Which operators carry a lower bound: 4 electrons in 4 orbitals of the anion [CH2-]SC with its S–C3 bond stretched to 2.50 Å

The anion C₂H₅S⁻ (SMILES [CH2-]SC, with its heavy atoms numbered from the left), with its S–C3 bond stretched from 1.87 to 2.50 Å. Bond lengths in Å: C1–S 1.76; C3–H8 1.09. We keep 4 electrons in 4 localized RHF/cc-pVDZ orbitals, and freeze the other 30. Filled in the mean field: 1 = σ(C3–H8), 2 = σ(S–C3). Empty: 3 = σ*(C1–S–C3), 4 = σ*(C3–H8).

Let a_p and b_p remove an up and a down electron from orbital p, and E_pq = a_p†a_q + b_p†b_q. Then H = Σ h_pq E_pq + ½ Σ (pq|rs) (E_pq E_rs − δ_qr E_ps) is defined by these rounded integrals, with h_pq = h_qp and (pq|rs) = (qp|rs) = (rs|pq). Any others are set to zero. That can drop small repulsion integrals, apart from their mean field, which we add to h. With that and the rounding, this H is only a model of the active space. Energies are in millihartree.
h11 = −1837, h22 = −1338, h33 = −918, h44 = −980, h12 = −113, h13 = −14, h14 = −121, h23 = −272, h24 = −43, h34 = −19
(11|11) = 689, (11|22) = 349, (11|33) = 301, (11|44) = 628, (22|22) = 455, (22|33) = 389, (22|44) = 356, (33|33) = 385, (33|44) = 307, (44|44) = 625
(12|12) = 17, (13|13) = 14, (14|14) = 150, (23|23) = 120, (24|24) = 16, (34|34) = 14
(11|12) = 19, (11|13) = −10, (11|14) = −3, (11|23) = 116, (11|24) = 26, (11|34) = 6, (22|12) = 23, (22|13) = 18, (22|14) = 68, (22|23) = 53, (22|24) = 4, (33|12) = 13, (33|13) = 13, (33|14) = 58, (33|23) = 7, (44|12) = 14, (44|13) = −10, (44|23) = 123, (44|24) = 18
(12|13) = 14, (12|14) = 11, (12|23) = 12, (12|24) = 12, (12|34) = 11, (13|14) = 6, (13|23) = −2, (13|24) = 10, (13|34) = 11, (14|23) = 41, (14|24) = −5, (14|34) = −9, (23|24) = 3, (23|34) = −3, (24|34) = 14

E₀ is the lowest energy of this finite-basis H for 4 electrons with total spin 0. ⟨H⟩ is linear in the moments γ_pq = ⟨E_pq⟩ and Γ(pq|rs) = ⟨E_pq E_rs⟩ − δ_qr γ_ps, the spin-free one- and two-electron reduced density matrices (RDMs). As H is real, we can take the state to be real, with γ_pq = γ_qp and Γ(pq|rs) = Γ(rs|pq) = Γ(qp|sr). Minimizing ⟨H⟩ over all values of the moments that meet a chosen set of necessary conditions is a semidefinite program, and gives a lower bound (the variational 2-RDM method, or bootstrap).

Our operators are the excitations E_pq, the triplet excitations M_pq = √6 b_p†a_q, the singlet pairs S_pq = b_q a_p + b_p a_q, the triplet pairs T_pq = √6 a_q a_p, the hole pairs S† and T†, and c_p = √2 a_p and c†. The square roots only clear fractions. Averaging a state over all directions of its spin leaves γ and Γ unchanged, so we always do so, for trial states too. Then γ and Γ determine the averages of our operators' products, through ⟨a_p†a_q⟩ = γ_pq/2, ⟨a_p†b_r†b_s a_q⟩ = [2Γ(pq|rs) + Γ(ps|rq)]/6 and ⟨a_p†a_r†a_s a_q⟩ = [Γ(pq|rs) − Γ(ps|rq)]/6, and the same with a and b exchanged.

The N-representability conditions that we impose are:
- Sum rules, two for the number of electrons and one for the total spin: Σ γ_pp = 4, Σ_r Γ(pq|rr) = 3γ_pq and Σ_r Γ(pr|rq) = 0.
- The square O†O has ⟨O†O⟩ ≥ 0 for every real combination O of the operators in a chosen basis, so that their moment matrix ⟨A†B⟩ is positive semidefinite. It has a block for each type of operator, and the constant 1 counts as type E. Complete blocks give the P (S, T), Q (S†, T†) and G (E, M) conditions.

For a cubic operator O, the three-body terms cancel in the anticommutator {O†, O} = O†O + OO†, which we take as its square. So ⟨{O†, O}⟩ ≥ 0 is one more condition on the same moments (Erdahl). Cubic operators in the basis get blocks of their own, with entries ⟨{A†, B}⟩. The blocks Ec and Ma hold the products E_pq c_r (spin 1/2) and M_pq a_r (spin 3/2), and if complete they give the T2 condition. Sc and Ta hold S_pq c_r (spin 1/2) and T_pq a_r (spin 3/2), and give T1. Not all are independent, as S_pq c_r + S_qr c_p + S_rp c_q = 0.

This H is small enough to diagonalize, so we do that first. To make a trial state, we take the main kets of the exact lowest state, and optimize and round their amplitudes. This trial state, which we don't normalize, gives an upper bound. In its kets, pq creates the singlet pair a_p†b_q† + a_q†b_p†, and pp creates a_p†b_p†.
ψ = 1000|11 22⟩ − 200|11 33⟩ − 88|22 44⟩ − 21|11 23⟩ + 19|33 44⟩ − 17|12 33⟩ + 14|12 34⟩ − 12|14 23⟩ − 9|22 33⟩ − 7|11 44⟩ − 6|12 44⟩ − 5|11 24⟩ − 4|22 34⟩ − 3|11 34⟩ + 3|24 33⟩ + 2|13 44⟩ − 2|14 33⟩ + 2|23 44⟩
Its energy is U ≈ −3884.737, and its correlation energy, counted from its first ket, is 41. The orbitals hold 1.98, 1.92, 0.08 and 0.02 electrons. By the gap we mean U minus the lower bound, and by a gain or loss a rise or fall of the lower bound. We also use E₀ to judge our progress and decide when to stop.

With every linear and quadratic operator in the basis the gap is 1.050, and we keep those throughout. We start with all 116 cubic operators as well. The bound is then −3884.752, and the gap is 0.015. The question is which of our operators the bound needs, if we let the gap grow to a limit of about 0.53. Choices are made before rounding, and ties or very near ties are broken arbitrarily. Gains, losses and computed bounds follow from the rounded gaps, so a very small gain or loss shows as zero. Moments, matrix entries, weights and other diagnostics are each rounded from unrounded values, so they can disagree in the last digits, or show as zero when small. Numbers are computed in floating point unless they are called proved. Proved bounds are rounded outwards, and the windows between them come from the printed numbers, as do percentages. By the minimizer we mean the optimal moments, taken near their analytic centre if they aren't unique.

block | operators | gap without it | gap with no other cubic block
Ec | 64 | 0.057 | 0.016
Ma | 24 | 0.015 | 0.057
Sc | 24 | 0.015 | 0.057
Ta | 4 | 0.015 | 1.050

To make the search smaller, we first try removing each whole block, largest first, and do so unless the total loss would be too great. That removes blocks Ec, Ma and Ta, which leaves a gap of 0.057. We then try removing each operator in turn, and drop S13c2, S13c4, S22c3, S24c1 and S24c3, which add little. That leaves a gap of 0.057. From here we remove one operator at a time. Removing an operator is like adding an infinite ε to its diagonal entry in the moment matrix. As ε grows, the bound falls at the rate Z, the operator's diagonal entry in the certificate's Gram matrix. But Z shrinks as other operators take over, at first over the range r = −Z/(dZ/dε). So Zr is a rough guide to the loss. It is usually too low, and far too low if the others can't take over fully. One extra solve gives Z and r for every operator, from the interior-point solver's Hessian on the central path at a barrier weight of gap/200. The first time, we try every removal by solving again. After that we try the four with the least Zr, five at random, and those that lost least when last tried. We take the one that loses least, and the tables show it with a random sample of the others that we tried.

Next we remove S22c4, which leaves a gap of 0.058.

With 18 operators left, the gap is 0.058. We try 9 removals, and show 8.
operator | Z | r | Zr | loss
S11c2 | 0.034 | 0.17 | 0.006 | 0.011
S11c4 | 43 | 0.000071 | 0.003 | 0.004
S22c1 | 0.025 | 0.061 | 0.002 | 0.004
S23c1 | 96 | 0.00010 | 0.010 | 0.022
S33c1 | 0.89 | 0.0027 | 0.002 | 0.043
S33c2 | 28 | 0.000066 | 0.002 | 0.005
S34c2 | 63 | 0.000037 | 0.002 | 0.004
S44c1 | 32 | 0.000070 | 0.002 | 0.012
We remove S11c4, which takes three electrons from σ(C3–H8) and σ*(C3–H8). That makes S34c2 matter more: its loss rises from 0.004 to 0.011.

With 17 operators left, the gap is 0.062. We try 13 removals, and show 9.
operator | Z | r | Zr | loss
S11c3 | 1.1 | 0.0082 | 0.009 | 0.005
S12c3 | 57 | 0.00010 | 0.006 | 0.016
S22c1 | 0.034 | 0.092 | 0.003 | 0.003
S23c4 | 111 | 0.00017 | 0.019 | 0.032
S33c1 | 0.93 | 0.0033 | 0.003 | 0.041
S33c2 | 58 | 0.00018 | 0.010 | 0.016
S34c2 | 101 | 0.00017 | 0.017 | 0.011
S44c2 | 1.3 | 0.0036 | 0.005 | 0.010
S44c3 | 0.021 | 0.45 | 0.009 | 0.017
We remove S22c1, which takes three electrons from σ(C3–H8) and σ(S–C3). That makes S34c2 matter more: its loss rises from 0.011 to 0.032.

With 16 operators left, the gap is 0.065. We try 13 removals, and show 7.
operator | Z | r | Zr | loss
S11c3 | 1.3 | 0.020 | 0.026 | 0.021
S12c4 | 43 | 0.00014 | 0.006 | 0.015
S33c2 | 31 | 0.00043 | 0.013 | 0.030
S34c1 | 42 | 0.00017 | 0.007 | 0.027
S34c2 | 144 | 0.00065 | 0.094 | 0.032
S44c2 | 1.4 | 0.0082 | 0.011 | 0.021
S44c3 | 0.024 | 0.71 | 0.017 | 0.031
We remove S12c4, which takes three electrons from σ(C3–H8), σ(S–C3) and σ*(C3–H8). That makes S33c1 matter more: its loss rises from 0.049 to 0.066.

With 15 operators left, the gap is 0.080. We try 14 removals, and show 8.
operator | Z | r | Zr | loss
S14c2 | 78 | 0.00039 | 0.030 | 0.067
S14c3 | 70 | 0.00061 | 0.043 | 0.074
S23c1 | 70 | 0.00078 | 0.055 | 0.065
S23c4 | 99 | 0.0011 | 0.11 | 0.121
S33c2 | 42 | 0.0011 | 0.046 | 0.032
S33c4 | 0.027 | 1.8 | 0.049 | 0.086
S34c1 | 37 | 0.00029 | 0.011 | 0.047
S44c3 | 0.022 | 1.8 | 0.040 | 0.092
We remove S33c2, which takes three electrons from σ(S–C3) and σ*(C1–S–C3). That makes S23c4 matter more: its loss rises from 0.121 to 0.299.
The new minimizer has γ13 = −0.00044 (−0.00066 in ψ; coefficient −28 in ⟨H⟩, counting every term with this moment). For A = S12c3, B = S23c1, C = S33c2 and D = S44c2,
⟨{A†, A}⟩ = 4 − 2γ11 − 2γ22 − 2γ33 + 2Γ(11|22) + Γ(11|33) + 2Γ(12|21) + Γ(22|33) = 0.00932
⟨{A†, B}⟩ = −2 + γ11 + γ22 + γ33 − Γ(11|22) − Γ(12|21) + Γ(13|31) − Γ(22|33) − Γ(23|32) = −0.00866, ⟨{B†, B}⟩ = 4 − 2γ11 − 2γ22 − 2γ33 + Γ(11|22) + Γ(11|33) + 2Γ(22|33) + 2Γ(23|32) = 0.00982
⟨{A†, C}⟩ = 2γ13 − 2Γ(12|23) − 2Γ(13|22) − 2Γ(13|33) = 0.00066, ⟨{B†, C}⟩ = 2γ13 + 2Γ(12|23) − 2Γ(13|33) = 0.00170, ⟨{C†, C}⟩ = 8 − 4γ22 − 8γ33 + 4Γ(22|33) + 4Γ(33|33) = 0.00338
⟨{A†, D}⟩ = −2Γ(14|34) = −0.0010, ⟨{B†, D}⟩ = −2Γ(14|34) = −0.0010, ⟨{C†, D}⟩ = 4Γ(34|34) = 0.0200, ⟨{D†, D}⟩ = 8 − 4γ22 − 8γ44 + 4Γ(22|44) + 4Γ(44|44) = 0.37
So O = A + B − 0.9C + 0.06D has ⟨{O†, O}⟩ = −0.00076, against 0.0013 in ψ.

With 14 operators left, the gap is 0.112. We try 10 removals, and show 7.
operator | Z | r | Zr | loss
S12c3 | 35 | 0.0010 | 0.035 | 0.051
S14c2 | 92 | 0.00048 | 0.044 | 0.089
S23c1 | 41 | 0.0020 | 0.082 | 0.079
S33c1 | 1.6 | 0.078 | 0.12 | 0.162
S34c1 | 47 | 0.00071 | 0.033 | 0.069
S44c1 | 74 | 0.0037 | 0.27 | 0.105
S44c2 | 1.6 | 0.066 | 0.11 | 0.138
We remove S12c3, which takes three electrons from σ(C3–H8), σ(S–C3) and σ*(C1–S–C3).
The new minimizer has γ14 = 0.006 (0.002 in ψ; coefficient −242 in ⟨H⟩). For A = S23c1, B = S12c3, C = S34c2 and D = S33c1,
⟨{A†, A}⟩ = 4 − 2γ11 − 2γ22 − 2γ33 + Γ(11|22) + Γ(11|33) + 2Γ(22|33) + 2Γ(23|32) = 0.01003
⟨{A†, B}⟩ = −2 + γ11 + γ22 + γ33 − Γ(11|22) − Γ(12|21) + Γ(13|31) − Γ(22|33) − Γ(23|32) = −0.00894, ⟨{B†, B}⟩ = 4 − 2γ11 − 2γ22 − 2γ33 + 2Γ(11|22) + Γ(11|33) + 2Γ(12|21) + Γ(22|33) = 0.0095
⟨{A†, C}⟩ = γ14 + Γ(12|24) − Γ(13|34) − Γ(14|33) = −0.00163, ⟨{B†, C}⟩ = γ14 − Γ(12|24) − Γ(13|34) − Γ(14|22) − Γ(14|33) = 0.00058, ⟨{C†, C}⟩ = 4 − 2γ22 − 2γ33 − 2γ44 + Γ(22|33) + Γ(22|44) + 2Γ(33|44) + 2Γ(34|43) = 0.0076
⟨{A†, D}⟩ = −4γ23 + 2Γ(11|23) + 4Γ(23|33) = 0.0364, ⟨{B†, D}⟩ = 2γ23 − 2Γ(11|23) − 2Γ(12|31) − 2Γ(23|33) = −0.0180, ⟨{C†, D}⟩ = 2Γ(12|34) = −0.0447, ⟨{D†, D}⟩ = 8 − 4γ11 − 8γ33 + 4Γ(11|33) + 4Γ(33|33) = 0.364
So O = A + 0.7B − 0.7C − 0.15D has ⟨{O†, O}⟩ = −0.00073, against 0.00058 in ψ.

With 13 operators left, the gap is 0.163. We try 9 removals, and show 7.
operator | Z | r | Zr | loss
S11c3 | 1.1 | 0.077 | 0.085 | 0.121
S14c2 | 100 | 0.00083 | 0.083 | 0.104
S14c3 | 64 | 0.00087 | 0.056 | 0.098
S23c1 | 11 | 0.0026 | 0.029 | 0.036
S33c1 | 1.6 | 0.056 | 0.090 | 0.135
S44c1 | 66 | 0.0017 | 0.11 | 0.099
S44c3 | 0.025 | 3.1 | 0.078 | 0.129
We remove S23c1, which takes three electrons from σ(C3–H8), σ(S–C3) and σ*(C1–S–C3).
The new minimizer has γ14 = 0.006 (0.002 in ψ; coefficient −242 in ⟨H⟩) and γ33 = 0.0814 (0.0809 in ψ). For A = S34c2, B = S23c1, C = S14c2 and D = S33c1,
⟨{A†, A}⟩ = 4 − 2γ22 − 2γ33 − 2γ44 + Γ(22|33) + Γ(22|44) + 2Γ(33|44) + 2Γ(34|43) = 0.00750
⟨{A†, B}⟩ = γ14 + Γ(12|24) − Γ(13|34) − Γ(14|33) = −0.00128, ⟨{B†, B}⟩ = 4 − 2γ11 − 2γ22 − 2γ33 + Γ(11|22) + Γ(11|33) + 2Γ(22|33) + 2Γ(23|32) = 0.0101
⟨{A†, C}⟩ = −2γ13 + Γ(13|22) + 2Γ(13|44) + 2Γ(14|43) = 0.00225, ⟨{B†, C}⟩ = γ34 − Γ(11|34) − Γ(13|41) − Γ(22|34) − Γ(23|42) = −0.0008, ⟨{C†, C}⟩ = 4 − 2γ11 − 2γ22 − 2γ44 + Γ(11|22) + 2Γ(11|44) + 2Γ(14|41) + Γ(22|44) = 0.0070
⟨{A†, D}⟩ = 2Γ(12|34) = −0.04417, ⟨{B†, D}⟩ = −4γ23 + 2Γ(11|23) + 4Γ(23|33) = 0.0400, ⟨{C†, D}⟩ = −2Γ(23|43) = −0.0050, ⟨{D†, D}⟩ = 8 − 4γ11 − 8γ33 + 4Γ(11|33) + 4Γ(33|33) = 0.3630
So O = A − 0.6B − 0.2C + 0.2D has ⟨{O†, O}⟩ = −0.00049, against 0.0019 in ψ.

With 12 operators left, the gap is 0.199. We try 8 removals, and show 7.
operator | Z | r | Zr | loss
S14c2 | 83 | 0.00063 | 0.052 | 0.087
S14c3 | 78 | 0.00091 | 0.071 | 0.119
S33c1 | 0.82 | 0.073 | 0.060 | 0.129
S34c1 | 75 | 0.00083 | 0.062 | 0.082
S34c2 | 142 | 0.0017 | 0.24 | 0.287
S44c1 | 67 | 0.0017 | 0.11 | 0.121
S44c2 | 2.0 | 0.080 | 0.16 | 0.164
We remove S34c1, which takes three electrons from σ(C3–H8), σ*(C1–S–C3) and σ*(C3–H8).
The new minimizer has γ33 = 0.0820 (0.0809 in ψ) and Γ(12|34) = −0.0235 (−0.0216 in ψ; coefficient 22 in ⟨H⟩). For A = S34c1, B = S44c1, C = S44c2 and D = S33c1,
⟨{A†, A}⟩ = 4 − 2γ11 − 2γ33 − 2γ44 + Γ(11|33) + Γ(11|44) + 2Γ(33|44) + 2Γ(34|43) = 0.00672
⟨{A†, B}⟩ = −4γ34 + 2Γ(11|34) + 4Γ(34|44) = 0.00134, ⟨{B†, B}⟩ = 8 − 4γ11 − 8γ44 + 4Γ(11|44) + 4Γ(44|44) = 0.0036
⟨{A†, C}⟩ = 2Γ(12|34) = −0.0470, ⟨{B†, C}⟩ = −4γ12 + 4Γ(12|44) = −0.0224, ⟨{C†, C}⟩ = 8 − 4γ22 − 8γ44 + 4Γ(22|44) + 4Γ(44|44) = 0.368
⟨{A†, D}⟩ = −4γ34 + 2Γ(11|34) + 4Γ(33|34) = −0.0003, ⟨{B†, D}⟩ = 4Γ(34|34) = 0.0214, ⟨{C†, D}⟩ = 0, ⟨{D†, D}⟩ = 8 − 4γ11 − 8γ33 + 4Γ(11|33) + 4Γ(33|33) = 0.37
So O = A + 0.9B + 0.2C − 0.05D has ⟨{O†, O}⟩ = −0.0011, against 0.00055 in ψ.

With 11 operators left, the gap is 0.281. We try 7 removals.
operator | Z | r | Zr | loss
S11c2 | 0.029 | 3.3 | 0.10 | 0.107
S11c3 | 1.2 | 0.10 | 0.12 | 0.104
S14c2 | 97 | 0.0010 | 0.10 | 0.085
S14c3 | 97 | 0.00093 | 0.090 | 0.126
S23c4 | 85 | 0.0026 | 0.22 | 0.262
S33c4 | 0.022 | 1.9 | 0.042 | 0.073
S44c2 | 1.3 | 0.11 | 0.14 | 0.170
We remove S33c4, which takes three electrons from σ*(C1–S–C3) and σ*(C3–H8).
The new minimizer has Γ(13|22) = −0.010 (−0.001 in ψ; coefficient 36 in ⟨H⟩) and γ33 = 0.0822 (0.0809 in ψ). For A = S23c4, B = S14c2, C = S33c1 and D = S33c4,
⟨{A†, A}⟩ = 4 − 2γ22 − 2γ33 − 2γ44 + 2Γ(22|33) + Γ(22|44) + 2Γ(23|32) + Γ(33|44) = 0.00880
⟨{A†, B}⟩ = γ13 − Γ(12|23) − Γ(13|22) − Γ(13|44) − Γ(14|43) = −0.00082, ⟨{B†, B}⟩ = 4 − 2γ11 − 2γ22 − 2γ44 + Γ(11|22) + 2Γ(11|44) + 2Γ(14|41) + Γ(22|44) = 0.0068
⟨{A†, C}⟩ = 2Γ(14|32) = 0.0443, ⟨{B†, C}⟩ = −2Γ(23|43) = −0.0054, ⟨{C†, C}⟩ = 8 − 4γ11 − 8γ33 + 4Γ(11|33) + 4Γ(33|33) = 0.363
⟨{A†, D}⟩ = −4γ23 + 4Γ(23|33) + 2Γ(23|44) = 0.1638, ⟨{B†, D}⟩ = −2Γ(13|23) = −0.064, ⟨{C†, D}⟩ = −4γ14 + 4Γ(14|33) = −0.015, ⟨{D†, D}⟩ = 8 − 8γ33 − 4γ44 + 4Γ(33|33) + 4Γ(33|44) = 7.61
So O = A − 0.2B − 0.13C − 0.023D has ⟨{O†, O}⟩ = −0.00045, against 0.0011 in ψ.

With 10 operators left, the gap is 0.354. We try 8 removals, and show 6.
operator | Z | r | Zr | loss
S11c2 | 0.028 | 2.5 | 0.070 | 0.078
S11c3 | 0.63 | 0.059 | 0.037 | 0.043
S14c2 | 43 | 0.00073 | 0.031 | 0.028
S14c3 | 121 | 0.00085 | 0.10 | 0.075
S44c1 | 65 | 0.0027 | 0.18 | 0.157
S44c3 | 0.016 | 3.0 | 0.048 | 0.089
We remove S14c2, which takes three electrons from σ(C3–H8), σ(S–C3) and σ*(C3–H8).
The new minimizer has Γ(12|41) = 0.0112 (0.0092 in ψ; coefficient 22 in ⟨H⟩) and Γ(22|44) = 0.0299 (0.0317 in ψ). For A = S14c2, B = S44c1, C = S23c4 and D = S11c3,
⟨{A†, A}⟩ = 4 − 2γ11 − 2γ22 − 2γ44 + Γ(11|22) + 2Γ(11|44) + 2Γ(14|41) + Γ(22|44) = 0.00670
⟨{A†, B}⟩ = 2γ24 + 2Γ(12|41) − 2Γ(24|44) = 0.00090, ⟨{B†, B}⟩ = 8 − 4γ11 − 8γ44 + 4Γ(11|44) + 4Γ(44|44) = 0.0037
⟨{A†, C}⟩ = γ13 − Γ(12|23) − Γ(13|22) − Γ(13|44) − Γ(14|43) = −0.00149, ⟨{B†, C}⟩ = −2Γ(12|43) − 2Γ(13|42) = 0.00285, ⟨{C†, C}⟩ = 4 − 2γ22 − 2γ33 − 2γ44 + 2Γ(22|33) + Γ(22|44) + 2Γ(23|32) + Γ(33|44) = 0.0087
⟨{A†, D}⟩ = 2Γ(14|32) = 0.0447, ⟨{B†, D}⟩ = −4Γ(14|34) = −0.0023, ⟨{C†, D}⟩ = −2Γ(12|14) = 0.0042, ⟨{D†, D}⟩ = 8 − 8γ11 − 4γ33 + 4Γ(11|11) + 4Γ(11|33) = 0.364
So O = A − 0.6B + 0.4C − 0.13D has ⟨{O†, O}⟩ = −0.00048, against 0.0019 in ψ.

With 9 operators left, the gap is 0.382. We try 7 removals, and show 6.
operator | Z | r | Zr | loss
S11c2 | 0.022 | 2.3 | 0.051 | 0.061
S11c3 | 0.054 | 0.25 | 0.014 | 0.023
S14c3 | 70 | 0.00094 | 0.066 | 0.052
S33c1 | 1.5 | 0.28 | 0.42 | 0.340
S34c2 | 205 | 0.0027 | 0.55 | 0.435
S44c2 | 1.4 | 0.10 | 0.14 | 0.127
We remove S11c3, which takes three electrons from σ(C3–H8) and σ*(C1–S–C3). That makes S44c3 matter more: its loss rises from 0.073 to 0.122.

With 8 operators left, the gap is 0.405. We try 6 removals.
operator | Z | r | Zr | loss
S11c2 | 0.022 | 2.3 | 0.051 | 0.059
S14c3 | 64 | 0.00088 | 0.056 | 0.042
S34c2 | 202 | 0.0026 | 0.53 | 0.434
S44c1 | 70 | 0.0036 | 0.25 | 0.210
S44c2 | 1.3 | 0.10 | 0.13 | 0.119
S44c3 | 0.0067 | 10 | 0.067 | 0.122
We remove S14c3, which takes three electrons from σ(C3–H8), σ*(C1–S–C3) and σ*(C3–H8). That makes S44c1 matter more: its loss rises from 0.210 to 0.298.
The new minimizer has γ33 = 0.0827 (0.0809 in ψ) and Γ(14|32) = 0.0226 (0.0206 in ψ; coefficient 82 in ⟨H⟩). For A = S14c3, B = S44c1, C = S44c2 and D = S33c1,
⟨{A†, A}⟩ = 4 − 2γ11 − 2γ33 − 2γ44 + Γ(11|33) + 2Γ(11|44) + 2Γ(14|41) + Γ(33|44) = 0.0059
⟨{A†, B}⟩ = 2γ34 + 2Γ(13|41) − 2Γ(34|44) = −0.00128, ⟨{B†, B}⟩ = 8 − 4γ11 − 8γ44 + 4Γ(11|44) + 4Γ(44|44) = 0.0036
⟨{A†, C}⟩ = 2Γ(14|32) = 0.0451, ⟨{B†, C}⟩ = −4γ12 + 4Γ(12|44) = −0.0224, ⟨{C†, C}⟩ = 8 − 4γ22 − 8γ44 + 4Γ(22|44) + 4Γ(44|44) = 0.365
⟨{A†, D}⟩ = 2γ34 − 2Γ(11|34) − 2Γ(13|41) − 2Γ(33|34) = 0.001, ⟨{B†, D}⟩ = 4Γ(34|34) = 0.022, ⟨{C†, D}⟩ = 0, ⟨{D†, D}⟩ = 8 − 4γ11 − 8γ33 + 4Γ(11|33) + 4Γ(33|33) = 0.36
So O = A − 0.8B − 0.17C + 0.05D has ⟨{O†, O}⟩ = −0.0014, against 0.00031 in ψ.

Every removal that we try now would take the gap past our limit, so we stop. A check of all the removals shows that the cheapest, of S11c2, would raise it to 0.534. We end with these 7 cubic operators, for which the bound is −3885.184 and the gap is 0.447:
Block Sc: S11c2, S23c4, S33c1, S34c2, S44c1, S44c2, S44c3

Losses don't add. Two operators that can stand in for each other lose more together than the sum, and two that need each other lose less. We try all 21 pairs that share an orbital or a block. These are the three that lose most relative to the sum, the two that lose least, and two more at random:
A | B | without A | without B | without both
S11c2 | S23c4 | 0.087 | 0.398 | 0.429
S11c2 | S34c2 | 0.087 | 0.526 | 0.548
S23c4 | S34c2 | 0.398 | 0.526 | 0.550
S33c1 | S34c2 | 0.459 | 0.526 | 0.570
S33c1 | S44c2 | 0.459 | 0.148 | 0.498
S33c1 | S44c3 | 0.459 | 0.107 | 0.508
S34c2 | S44c2 | 0.526 | 0.148 | 0.581

For comparison, a greedy search upwards from no cubic operators picks these, with the gap after each: M31a4, M32a3 and M41a3 → 0.664; M13a4 → 0.590; M23a4 → 0.509; M12a3 → 0.426; M21a3 → 0.387.

The dual solution is a certificate: it writes ⟨H⟩ as the bound plus nonnegative terms, such as weighted squares. A term's slack is its value in ψ, so the slacks add up to the gap and show where the bound, or ψ, falls short. In a tight certificate, an operator's square can therefore have a large weight only if the operator nearly annihilates ψ. A certificate's split into squares isn't unique, so squares that we quote in different places can come from different splits.

The sum-of-squares certificate for the conditions that we chose, rounded to rational numbers and verified in exact arithmetic, proves E₀ ≥ −3885.185. These are some of its main squares:
weight | operator | slack
471 | E14 + 0.16 E22 + 0.14 E33 − 0.31 + … | 0.073
175 | E23 − 0.57 E33 − 0.52 E22 + 1.15 + … | 0.117
58 | M14 + 0.22 M23 + 0.22 M24 − 0.09 M41 + … | 0.011
57 | E22 + 0.98 E33 − 0.33 E24 − 2.02 + … | 0.050
214 | S34c2 + 0.51 S23c4 − 0.08 S44c1 + 0.08 S33c1 + … | 0.078
92 | S44c1 + 0.08 S44c2 − 0.07 S23c4 − 0.05 S33c1 + … | 0.016
The sum E22 + E33 counts the electrons in σ(S–C3) and σ*(C1–S–C3) together, and that number fluctuates much less than its parts: its variance is 0.0012 in ψ, against 0.15 for E22 alone.
Since S34c2 takes an electron from the nearly empty σ*(C3–H8), and its adjoint puts an electron into the nearly full σ(S–C3), both nearly annihilate ψ, and its square averages to only 0.0072 there.
Since S44c1 takes an electron from the nearly empty σ*(C3–H8), and its adjoint puts an electron into the nearly full σ(C3–H8), both nearly annihilate ψ, and its square averages to only 0.0035 there.

With the trial state, we have proved −3885.185 ≤ E₀ ≤ −3884.737, a window of 0.448, or 1.1% of ψ's correlation energy. Our earlier diagonalization gave E₀ ≈ −3884.753, so the lower bound is off by 0.432 and the upper by 0.016.